# A lower bound from local energies: 5 electrons in 6 orbitals of Fe(CN)₄⁻

Fe(CN)₄⁻, tetrahedral at the metal. Bond lengths in Å: C4–N5 1.17. We keep 5 electrons in 6 atom-centred combinations of ROHF/6-31G orbitals of the doublet, and freeze the other 74. They are 1 = d(Fe), 2 = p(C4), 3 = p(N5), 4 = dyz(Fe), 5 = dxy(Fe), 6 = dxz(Fe). Only the Coulomb integrals (pp|qq) and the larger exchange integrals (pq|pq) are kept, and the mean field of the others is included in h. Off-diagonal elements of h that are smaller than 30 millihartree are dropped.

H = Σ h_pq E_pq + ½ Σ (pq|rs) (E_pq E_rs − δ_qr E_ps), where E_pq = a†_p↑ a_q↑ + a†_p↓ a_q↓. It is defined by these rounded integrals, in units of 5 millihartree, with h_pq = h_qp and (pq|rs) = (qp|rs) = (rs|pq). Any others are zero.
h11 = −560, h22 = −283, h33 = −249, h44 = −516, h55 = −514, h66 = −514, h12 = 6, h23 = −39, h24 = −7
(11|11) = 188, (11|22) = 53, (11|33) = 33, (11|44) = 164, (11|55) = 162, (11|66) = 162, (22|22) = 125, (22|33) = 73, (22|44) = 53, (22|55) = 54, (22|66) = 54, (33|33) = 149, (33|44) = 34, (33|55) = 34, (33|66) = 34, (44|44) = 172, (44|55) = 152, (44|66) = 152, (55|55) = 156, (55|66) = 145, (66|66) = 156
(14|14) = 8, (45|45) = 6, (46|46) = 6, (56|56) = 6

Proved bounds are rounded outwards, and the gaps between them come from the printed numbers. Means, estimates and other approximate numbers below are rounded one at a time, so a list of them can miss its exact total in the last digit, and one that shows as zero may just be small. The bounds and gains that are used to compare choices come from unrounded coefficients, so a proof with rounded ones can differ from them. Choices that are combined are tuned again together, so their gains do not simply add.

The aim is to bound the lowest energy E with three up and two down electrons from below, using only a guess at the sizes of the ground state's amplitudes.

## A trial state

For an upper bound use a Gutzwiller state ψ. Start from the determinant with these molecular orbitals, given as unnormalized combinations of orbitals 1 to 6:
two electrons in each of (50, −1, 1, 0, 0, 0) and (0, 31, 50, 3, 0, 0)
one up electron in (0, 0, −3, 50, 0, 0)
Expand it in occupations of the original orbitals, and multiply each term by g_p for every doubly occupied p, with g = (1, 0.95, 0.45, 0.9, 1, 1).
Let z1 be the number of electrons in orbital 1 minus one, m1 its up electrons minus its down electrons, and so on. Summing exactly over the determinants of ψ gives, after rounding,
⟨z⟩ ≈ (1.00, −0.06, 0.06, 0.00, −1.00, −1.00)
⟨z²⟩ ≈ (1.00, 0.31, 0.30, 0.00, 1.00, 1.00)
The off-diagonal elements of h contribute −72.425 to its energy and the rest of H −1308.939, both rounded up, so E ≤ −1381.36.

## One square for each pair of determinants

Choose any positive number u_I for each determinant I. If H connects I and J by the element t, take the vector v = u_J |I⟩ ± u_I |J⟩, with the sign of t. The nonnegative operator |t| v v†/(u_I u_J) has that same element, and has |t| u_J/u_I and |t| u_I/u_J on its diagonal. Subtracting one of these for every such pair leaves a diagonal operator, with the values
e_I = H_II − Σ_J |H_IJ| u_J/u_I, summed over J ≠ I.
So E is at least the lowest of these local energies, which is Barta's inequality. The off-diagonal elements of H are the h_pq, for an electron that moves between p and q, and the exchange integrals (pq|pq), for two opposite spins that change places or a pair that moves. Measure the local energies from −1328, the lowest H_II, and write a determinant by what each orbital holds.

Taking every u = 1 gives Gershgorin's bound.

The lowest local energies are those of these determinants, and of any with the same sum:
|2↓↑↑00⟩: 0 − 2·39 − 2·7 − 6 = −98
|2↑↓00↑⟩: 7 − 2·39 − 8 − 7 − 6 = −92
|↑↓↑↑0↓⟩: 10 − 2·39 − 3·6 − 2·7 = −100
So E ≥ −1328 − 100 = −1428. The mean local energy, weighted by u², is about 30.21.
That mean is the energy of u itself when the signs are ignored, so no choice of u can give a bound above it.

## Improving the guess

Raising u for a determinant raises its own local energy and lowers its neighbours'. So u should grow where the local energy is lowest. Take u to be a product of factors g^f, like a Jastrow factor, where each f is a simple function of the occupations. These are the families to try:
- each orbital's charge: z1, z2, z3, z4, z5, z6
- Gutzwiller factors: z1², z2², z3², z4², z5², z6²
- each orbital's spin: m1, m2, m3, m4, m5, m6
- spins across the strong hops: m2 m3
- charges across the strong hops: z2 z3
- both ends of a strong hop charged: z2² z3²
- other pairs of charges: z1 z4, z1 z5, z1 z6, z4 z5, z4 z6, z5 z6
- other coupled spins: m1 m2, m1 m4, m2 m4, m4 m5, m4 m6, m5 m6
A family is promising if it accounts for much of the variation in the local energy. So each round shows the share of its variance, weighted by u², that a least-squares fit gains from the family. But the bound depends only on the lowest local energies, so a family helps only if it tells those determinants from their neighbours. The last column is the lowest local energy with that family added, when all the g are tuned to make it highest (computed, not proved). We take the best by that column, for up to four rounds. After each choice we tune the g with a preference for values near 1, round them, and then adjust them in steps of 0.01 to raise the bound. That preference, as well as the rounding, can leave the bound below the value in the table.

## Round 1

| family | share of the variance | lowest local energy |
| --- | --- | --- |
| each orbital's charge | 2% | −100.0 |
| Gutzwiller factors | 30% | −72.1 |
| each orbital's spin | 0% | −94.5 |
| spins across the strong hops | 8% | −73.1 |
| charges across the strong hops | 35% | −79.8 |
| both ends of a strong hop charged | 13% | −79.8 |
| other pairs of charges | 20% | −100.0 |
| other coupled spins | 0% | −92.0 |

Take Gutzwiller factors. Tuning, rounding and adjusting the g gives
u = 1.14^(z1²) · 0.73^(z2²) · 1.05^(z3²) · 0.65^(z4²)

The lowest local energies are those of these determinants, and of any with the same sum, where the ratios are shown rounded:
|2↑↓00↑⟩: 7 − 78·0.7665 − 8·1.0000 − 7·1.1231 − 6·0.6404 ≈ −72.49
|↑↓↑↑0↓⟩: 10 − 78·0.7665 − 12·0.8322 − 14·0.4745 − 6·1.0000 ≈ −72.42
|↑02200⟩: 81 − 78·1.30463 − 14·2.10748 − 12·1.00000 − 6·1.56164 ≈ −71.64
So E ≥ −1328 − 72.5 = −1400.5. The mean local energy, weighted by u², is about 26.72.

## Round 2

| family | share of the variance | lowest local energy |
| --- | --- | --- |
| each orbital's charge | 2% | −67.3 |
| each orbital's spin | 1% | −71.1 |
| spins across the strong hops | 3% | −65.8 |
| charges across the strong hops | 46% | −63.4 |
| both ends of a strong hop charged | 1% | −61.7 |
| other pairs of charges | 27% | −64.7 |
| other coupled spins | 0% | −69.3 |

Take both ends of a strong hop charged. Tuning, rounding and adjusting the g gives
u = 1.36^(z1²) · 0.34^(z2²) · 0.29^(z3²) · 0.81^(z4²) · 7.37^(z2² z3²)

The lowest local energies are those of these determinants, and of any with the same sum, where the ratios are shown rounded:
|2↑↓00↑⟩: 7 − 78·0.7267 − 8·1.0000 − 7·0.4198 − 6·0.2500 ≈ −62.12
|↑↓↑↑0↓⟩: 10 − 78·0.7267 − 6·1.0000 − 12·0.4624 − 14·0.2754 ≈ −62.09
|202↑00⟩: 51 − 78·1.37612 − 12·0.29344 − 7·0.32325 ≈ −62.12
So E ≥ −1328 − 62.13 = −1390.13. The mean local energy, weighted by u², is about 12.99.

## Round 3

| family | share of the variance | lowest local energy |
| --- | --- | --- |
| each orbital's charge | 4% | −56.5 |
| each orbital's spin | 1% | −61.5 |
| spins across the strong hops | 4% | −61.3 |
| charges across the strong hops | 62% | −60.9 |
| other pairs of charges | 26% | −58.7 |
| other coupled spins | 0% | −61.3 |

Take each orbital's charge. Tuning, rounding and adjusting the g gives
u = 0.37^(z2²) · 0.26^(z3²) · 0.56^(z4²) · 7.06^(z2² z3²) · 1.63^(z1) · 0.9^(z2) · 0.99^(z3) · 0.95^(z4) · 0.85^(z5) · 0.87^(z6)

The lowest local energies are those of these determinants, and of any with the same sum, where the ratios are shown rounded:
|2↓↑↑00⟩: 0 − 39·0.7471 − 39·0.6174 − 7·0.2187 − 7·0.1963 − 6·0.2043 ≈ −57.35
|↑↓↑↑0↓⟩: 10 − 39·0.7471 − 39·0.6174 − 6·1.0000 − 6·0.6701 − 7·0.2187 − 7·0.1963 − 6·0.2043 ≈ −57.37
|202↑00⟩: 51 − 78·1.3385 − 12·0.2114 − 7·0.2031 ≈ −57.36
So E ≥ −1328 − 57.37 = −1385.37. The mean local energy, weighted by u², is about 5.62.

## Round 4

| family | share of the variance | lowest local energy |
| --- | --- | --- |
| each orbital's spin | 1% | −55.6 |
| spins across the strong hops | 4% | −55.4 |
| charges across the strong hops | 41% | −55.1 |
| other pairs of charges | 41% | −54.7 |
| other coupled spins | 0% | −55.3 |

Take other pairs of charges. Tuning, rounding and adjusting the g gives
u = 0.89^(z1²) · 0.38^(z2²) · 0.31^(z3²) · 0.53^(z4²) · 5.75^(z2² z3²) · 1.03^(z1) · 1.12^(z2) · 1.24^(z3) · 0.89^(z4) · 0.88^(z5) · 0.88^(z6) · 0.85^(z1 z4) · 0.52^(z1 z5) · 0.52^(z1 z6) · 0.82^(z4 z5) · 0.82^(z4 z6) · 0.78^(z5 z6)

The lowest local energies are those of these determinants, and of any with the same sum, where the ratios are shown rounded:
|2↓↑↑00⟩: 0 − 39·0.749923 − 39·0.611800 − 7·0.202312 − 7·0.200492 − 6·0.125540 ≈ −56.68
|↑↓↑↑0↓⟩: 10 − 39·0.7499 − 39·0.6118 − 6·1.0000 − 6·0.5981 − 7·0.2078 − 7·0.1952 − 6·0.1912 ≈ −56.66
|202↑00⟩: 51 − 78·1.3335 − 12·0.1512 − 7·0.2415 ≈ −56.52
So E ≥ −1328 − 56.69 = −1384.69. The mean local energy, weighted by u², is about −21.22.

## Where the slack is

The bound is about 3.33 below the upper bound. In ψ the squares account for 1.51 of that, and local energies above the lowest for 1.81. Rounding accounts for the remaining 0.01. A perfect u would give about −1381.43 (computed, not proved), which is the lowest energy if every off-diagonal element of H is made negative. The rest of the way to E is the price of ignoring the signs, which can't all be favourable around every loop of moves.

## Result

So −1384.69 ≤ E ≤ −1381.36 is proved for this Hamiltonian. The window is 3.33 wide (about 17 millihartree). Diagonalizing in floating point gives E ≈ −1381.42, which isn't part of the proof.

# The same method for 6 electrons in 5 orbitals of the molecule C=[Si](N)O with its Si–N bond stretched to 2.00 Å

The molecule CH₅NOSi (SMILES C=[Si](N)O), with its Si–N bond stretched from 1.70 to 2.00 Å. Bond lengths in Å: C–Si 1.76. We keep 6 electrons in 5 atom-centred combinations of RHF/6-31G orbitals, and freeze the other 34. They are 1 = sp(N), 2 = sp(Si→N), 3 = sp(N→Si), 4 = p(C), 5 = p(Si). Only the Coulomb integrals (pp|qq) and the larger exchange integrals (pq|pq) are kept, and the mean field of the others is included in h. Off-diagonal elements of h that are smaller than 30 millihartree are dropped.

H = Σ h_pq E_pq + ½ Σ (pq|rs) (E_pq E_rs − δ_qr E_ps), where E_pq = a†_p↑ a_q↑ + a†_p↓ a_q↓. It is defined by these rounded integrals, in units of 10 millihartree, with h_pq = h_qp and (pq|rs) = (qp|rs) = (rs|pq). Any others are zero.
h11 = −242, h22 = −182, h33 = −270, h44 = −139, h55 = −152, h12 = −4, h13 = −6, h15 = 7, h23 = −31, h45 = −11
(11|11) = 68, (11|22) = 32, (11|33) = 62, (11|44) = 15, (11|55) = 23, (22|22) = 48, (22|33) = 39, (22|44) = 22, (22|55) = 36, (33|33) = 82, (33|44) = 17, (33|55) = 27, (44|44) = 57, (44|55) = 25, (55|55) = 38
(13|13) = 6, (25|25) = 4

The aim is to bound the lowest energy E with three up and three down electrons from below, using only a guess at the sizes of the ground state's amplitudes.

## A trial state

For an upper bound use a Gutzwiller state ψ. Start from the determinant with these molecular orbitals, given as unnormalized combinations of orbitals 1 to 5:
two electrons in each of (20, 0, 0, 1, −2), (0, 14, 20, 0, 1) and (0, 0, 0, 5, 2)
Expand it in occupations of the original orbitals, and multiply each term by g_p for every doubly occupied p, with g = (0.6, 0.8, 0.85, 0.4, 1).
Summing exactly over the determinants of ψ gives, after rounding,
⟨z⟩ ≈ (0.95, −0.31, 0.30, 0.28, −0.23)
⟨z²⟩ ≈ (0.95, 0.47, 0.47, 0.37, 0.37)
The off-diagonal elements of h contribute −80.63 to its energy and the rest of H −727.96, both rounded up, so E ≤ −808.59.

## One square for each pair of determinants

The off-diagonal elements of H are the h_pq, for an electron that moves between p and q, and the exchange integrals (pq|pq), for two opposite spins that change places or a pair that moves. Measure the local energies from −740, the lowest H_II, and write a determinant by what each orbital holds.

Taking every u = 1 gives Gershgorin's bound.

The lowest local energies are those of these determinants, and of any with the same sum:
|202↑↓⟩: 0 − 2·31 − 2·11 − 2·4 − 7 = −99
|2↑↓↓↑⟩: 1 − 2·31 − 2·11 − 7 − 6 − 4 = −100
|2↑↓↑↓⟩: 5 − 2·31 − 2·11 − 2·4 − 7 − 6 = −100
So E ≥ −740 − 100 = −840. The mean local energy, weighted by u², is about −23.56.

## Improving the guess

Take u to be a product of factors g^f, like a Jastrow factor, where each f is a simple function of the occupations. These are the families to try:
- each orbital's charge: z1, z2, z3, z4, z5
- Gutzwiller factors: z1², z2², z3², z4², z5²
- spins across the strong hops: m2 m3, m4 m5
- charges across the strong hops: z2 z3, z4 z5
- both ends of a strong hop charged: z2² z3², z4² z5²
- other pairs of charges: z1 z2, z1 z3, z1 z5, z2 z5, z3 z5
- other coupled spins: m1 m2, m1 m3, m1 m5, m2 m5
The last column is the lowest local energy with that family added, when all the g are tuned to make it highest (computed, not proved).

## Round 1

| family | share of the variance | lowest local energy |
| --- | --- | --- |
| each orbital's charge | 52% | −91.3 |
| Gutzwiller factors | 15% | −94.0 |
| spins across the strong hops | 15% | −98.3 |
| charges across the strong hops | 21% | −98.8 |
| both ends of a strong hop charged | 5% | −98.8 |
| other pairs of charges | 20% | −100.0 |
| other coupled spins | 1% | −95.3 |

Take each orbital's charge. Tuning, rounding and adjusting the g gives
u = 1.88^(z1) · 0.77^(z2) · 0.88^(z3) · 0.9^(z4) · 0.9^(z5)

The lowest local energies are those of these determinants, and of any with the same sum, where the ratios are shown rounded:
|↑↓2↑↓⟩: 0 − 31·0.8750 − 22·1.0000 − 7·2.0889 − 6·2.1364 − 4·2.4416 − 7·0.4787 − 4·0.4096 ≈ −91.32
|2↑↓↓↑⟩: 1 − 31·1.1429 − 31·0.8750 − 22·1.0000 − 7·0.4787 − 6·0.4681 − 4·0.4096 ≈ −91.35
|2↑↓↑↓⟩: 5 − 31·1.1429 − 31·0.8750 − 26·1.0000 − 7·0.4787 − 6·0.4681 − 4·0.4096 ≈ −91.35
So E ≥ −740 − 91.36 = −831.36. The mean local energy, weighted by u², is about −35.46.

## Round 2

| family | share of the variance | lowest local energy |
| --- | --- | --- |
| Gutzwiller factors | 19% | −80.4 |
| spins across the strong hops | 30% | −83.8 |
| charges across the strong hops | 24% | −85.5 |
| both ends of a strong hop charged | 2% | −84.8 |
| other pairs of charges | 27% | −88.1 |
| other coupled spins | 6% | −90.5 |

Take Gutzwiller factors. Tuning, rounding and adjusting the g gives
u = 1.72^(z1) · 0.63^(z2) · 0.86^(z3) · 1.31^(z4) · 0.81^(z5) · 0.78^(z1²) · 0.76^(z2²) · 1.12^(z3²) · 0.6^(z4²) · 1.07^(z5²)

The lowest local energies are those of these determinants, and of any with the same sum, where the ratios are shown rounded:
|↑02↓2⟩: 6 − 62·0.8606 − 7·1.5479 − 11·0.9069 − 6·1.3929 − 4·0.6049 − 4·0.3759 ≈ −80.45
|↑022↓⟩: 10 − 62·0.86062 − 7·1.77224 − 11·1.10267 − 6·1.39286 − 7·0.39304 − 4·0.37592 ≈ −80.51
|22020⟩: 63 − 62·1.6037 − 22·0.9631 − 14·0.5643 − 12·0.5723 − 4·1.6531 − 6·0.2500 ≈ −80.50
So E ≥ −740 − 80.51 = −820.51. The mean local energy, weighted by u², is about −38.34.

## Round 3

| family | share of the variance | lowest local energy |
| --- | --- | --- |
| spins across the strong hops | 18% | −78.1 |
| charges across the strong hops | 28% | −78.0 |
| both ends of a strong hop charged | 4% | −77.4 |
| other pairs of charges | 33% | −73.9 |
| other coupled spins | 6% | −78.6 |

Take other pairs of charges. Tuning, rounding and adjusting the g gives
u = 1.96^(z1) · 0.64^(z2) · 1.2^(z3) · 1.28^(z4) · 0.53^(z5) · 1.14^(z1²) · 0.98^(z2²) · 0.84^(z3²) · 0.51^(z4²) · 1.27^(z5²) · 1.22^(z1 z2) · 0.92^(z1 z3) · 1.55^(z1 z5) · 1.87^(z2 z5) · 1.89^(z3 z5)

The lowest local energies are those of these determinants, and of any with the same sum, where the ratios are shown rounded:
|20220⟩: 9 − 62·0.8683 − 22·1.0015 − 14·0.3880 − 8·0.3213 ≈ −74.87
|↑2↓↑↓⟩: 44 − 31·1.6071 − 7·2.2536 − 4·3.5625 − 6·2.0741 − 11·0.8365 − 6·1.0000 − 11·0.5015 − 6·0.5224 − 7·0.3871 ≈ −74.85
|↑2↓20⟩: 47 − 31·1.5901 − 22·1.1955 − 4·4.2980 − 6·2.5291 − 6·1.0000 − 4·0.6858 − 7·0.3721 − 6·0.4284 ≈ −74.88
So E ≥ −740 − 74.88 = −814.88. The mean local energy, weighted by u², is about −53.70.

## Round 4

| family | share of the variance | lowest local energy |
| --- | --- | --- |
| spins across the strong hops | 46% | −73.1 |
| charges across the strong hops | 0% | −73.9 |
| both ends of a strong hop charged | 2% | −72.9 |
| other coupled spins | 13% | −73.5 |

Take both ends of a strong hop charged. Tuning, rounding and adjusting the g gives
u = 1.95^(z1) · 0.64^(z2) · 1.21^(z3) · 1.23^(z4) · 0.54^(z5) · 0.96^(z1²) · 0.74^(z2²) · 0.61^(z3²) · 0.37^(z4²) · 0.88^(z5²) · 1.31^(z1 z2) · 0.98^(z1 z3) · 1.46^(z1 z5) · 1.7^(z2 z5) · 1.72^(z3 z5) · 1.83^(z2² z3²) · 1.97^(z4² z5²)

The lowest local energies are those of these determinants, and of any with the same sum, where the ratios are shown rounded:
|2↑↓↓↑⟩: 1 − 31·1.1683 − 31·0.5841 − 11·1.0007 − 11·0.4111 − 6·0.3943 − 7·0.2538 − 4·0.2530 ≈ −74.01
|2↑↓↑↓⟩: 5 − 31·1.1683 − 31·0.5841 − 11·1.0007 − 11·0.4111 − 4·1.0000 − 6·0.3943 − 7·0.2538 − 4·0.2530 ≈ −74.01
|20202⟩: 36 − 22·2.404 − 62·0.846 − 8·0.393 − 4·0.382 ≈ −74.01
So E ≥ −740 − 74.01 = −814.01. The mean local energy, weighted by u², is about −58.91.

## Where the slack is

The bound is about 5.42 below the upper bound. In ψ the squares account for 4.54 of that, and local energies above the lowest for 0.87. Rounding accounts for the remaining 0.01. A perfect u would make all the local energies equal, and give about −811.35 (computed, not proved), which is the lowest energy if every off-diagonal element of H is made negative. The rest of the way to E is the price of ignoring the signs, which can't all be favourable around every loop of moves.

## Result

So −814.01 ≤ E ≤ −808.59 is proved for this Hamiltonian. The window is 5.42 wide (about 54 millihartree). Diagonalizing in floating point gives E ≈ −808.93, which isn't part of the proof.